Ground state of a quantum graph with one independent loop and eight Dirichlet ends

The wires are AB, BC, CD, CE, DF, DG, FH, HI, HJ, HK, IL, KL, KM, AO, AO, BO, FO, GO, GO, IO, LO of length 1. On each, the Hamiltonian is −d²/dx². At an end marked O, ψ = 0. At the vertices A to M, ψ is continuous and its outgoing slopes add up to zero. Bound the lowest level λ₁.

Bounds are rounded outwards (lower ones down, upper ones up), and the tabulated energies are rounded up. Gaps come from the printed bounds.

The total length is 21, and cutting CE, HJ or KM would isolate a part from O, so rearrangement onto an interval with one free end gives λ₁ ≥ π²/1764 ≥ 0.00559.

The torsion function w solves −w″ = 1. Its vertex values, named after the vertices, obey Σ(own − neighbour's)/ℓ = Σℓ/2, summed over a vertex's wires, of lengths ℓ:

6A − 2B = 3
−2A + 6B − 2C = 3
−2B + 6C − 2D − 2E = 3
−2C + 6D − 2F − 2G = 3
−2C + 2E = 1
−2D + 6F − 2H = 3
−2D + 6G = 3
−F + 4H − I − J − K = 2
−2H + 6I − 2L = 3
−2H + 2J = 1
−2H + 6K − 2L − 2M = 3
−2I − 2K + 6L = 3
−2K + 2M = 1

So (A, B, C, D, E, F, G, H, I, J, K, L, M) = (107, 189, 328, 291, 372, 272, 141, 393, 266, 437, 421, 273, 465)/88.

wire | ℓ | w, with x from the first end | maximum | ∫w | ∫w²
AB | 1 | 107/88 + 63x/44 − x²/2 | 2.148 at B | 1.765 | 3.19
BC | 1 | 189/88 + 183x/88 − x²/2 | 41/11 at C | 145/48 | 9.33
CD | 1 | 41/11 + 7x/88 − x²/2 | 3.730 at x = 7/88 | 3.600 | 12.98
CE | 1 | 41/11 + x − x²/2 | 93/22 at E | 134/33 | 16.51
DF | 1 | 291/88 + 25x/88 − x²/2 | 3.347 at x = 25/88 | 3.282 | 10.78
DG | 1 | 291/88 − 53x/44 − x²/2 | 3.307 at D | 2.538 | 6.68
FH | 1 | 34/11 + 15x/8 − x²/2 | 4.466 at H | 3.862 | 15.07
HI | 1 | 393/88 − 83x/88 − x²/2 | 4.466 at H | 3.828 | 14.83
HJ | 1 | 393/88 + x − x²/2 | 4.966 at J | 4.799 | 23.05
HK | 1 | 393/88 + 9x/11 − x²/2 | 4.801 at x = 9/11 | 113/24 | 22.18
IL | 1 | 133/44 + 51x/88 − x²/2 | 3.191 at x = 51/88 | 151/48 | 9.90
KL | 1 | 421/88 − 13x/11 − x²/2 | 4.784 at K | 4.027 | 16.45
KM | 1 | 421/88 + x − x²/2 | 5.284 at M | 5.117 | 26.21
AO | 1 | 107/88 − 63x/88 − x²/2 | 1.216 at A | 0.691 | 0.60
AO | 1 | 107/88 − 63x/88 − x²/2 | 1.216 at A | 0.691 | 0.60
BO | 1 | 189/88 − 145x/88 − x²/2 | 2.148 at B | 1.157 | 1.72
FO | 1 | 34/11 − 57x/22 − x²/2 | 34/11 at F | 1.629 | 3.45
GO | 1 | 141/88 − 97x/88 − x²/2 | 1.602 at G | 0.884 | 1.00
GO | 1 | 141/88 − 97x/88 − x²/2 | 1.602 at G | 0.884 | 1.00
IO | 1 | 133/44 − 111x/44 − x²/2 | 133/44 at I | 1.595 | 3.31
LO | 1 | 273/88 − 229x/88 − x²/2 | 3.102 at L | 1.634 | 3.47

For a positive function, the least value of −w″/w is a lower bound (Barta), so λ₁ ≥ 1/max w ≥ 0.1892. As a trial state, w gives λ₁ ≤ ∫w/∫w² ≈ 56.92/202.3, at most 0.2814.

Grounding one more vertex (ψ = 0 there) gives a lowest level of at most λ₂. The new torsion function peaks at 5.262 for A, 5.191 for B, 5.033 for C, 4.780 for D, 5.153 for E, 33/8 for F, 5.161 for G, 3.694 for H, 4.011 for I, 3.985 for J, 3.939 for K, 4.053 for L and 4.072 for M. With H grounded it has A = 77/67, B = 261/134, C = 214/67, D = 327/134, E = 495/134, F = 88/67, G = 88/67, I = 25/26, J = 1/2, K = 22/13, L = 18/13, M = 57/26 and peaks at E, so Barta gives λ₂ ≥ 0.270.

With more digits, the energy of w is 56.920/202.32 ≈ 0.281336, and its variance is 21/202.32 − 0.281336² ≈ 0.02465. Temple's inequality needs λ₂ above that energy, so 0.27 is of no use with w. Each further step solves −v″ = w and replaces w by v. The table gives its energy and variance, and Temple's bound both with λ₂ ≥ 0.27 and with λ₂ ≥ 0.43, which an exact count of levels proves.

step | upper | variance | lower, with 0.27 | with 0.43 | smaller gap/upper | time so far
1 | 0.2814 | 0.02465 | no bound | 0.1155 | 59% | <1 ms
2 | 0.26634 | 0.000979 | no bound | 0.2603 | 2.3% | 3 ms
3 | 0.26345 | 0.00028 | 0.2207 | 0.2617 | 0.66% | 5 ms
4 | 0.26242 | 0.0001026 | 0.24888 | 0.26180 | 0.24% | 8 ms

With the bound on λ₂ at 1.64 times the last energy, this converges slowly. On a wire of length ℓ, a solution of energy k² is fixed by its end values, which allows an exact count. The number of levels below k² is Σ⌊kℓ/π⌋ plus the number of negative Gaussian pivots of the vertex matrix with diagonal Σ cot kℓ and off-diagonals −1/sin kℓ.

Here every kℓ is below π, so only the pivots count.

k | pivots, A to M | count
0.5116 | 5.34, 4.56, 4.43, 4.40, 0.637, 4.10, 3.71, 6.00, 4.65, 0.982, 3.89, 2.62, 0.00065 | 0
0.5117 | 5.34, 4.56, 4.43, 4.40, 0.637, 4.09, 3.71, 6.00, 4.65, 0.981, 3.89, 2.62, −0.00028 | 1

The count alone gives 0.26173 ≤ λ₁ ≤ 0.26184. The iteration's best lower bound is sharper, so in all 0.26180 ≤ λ₁ ≤ 0.26184.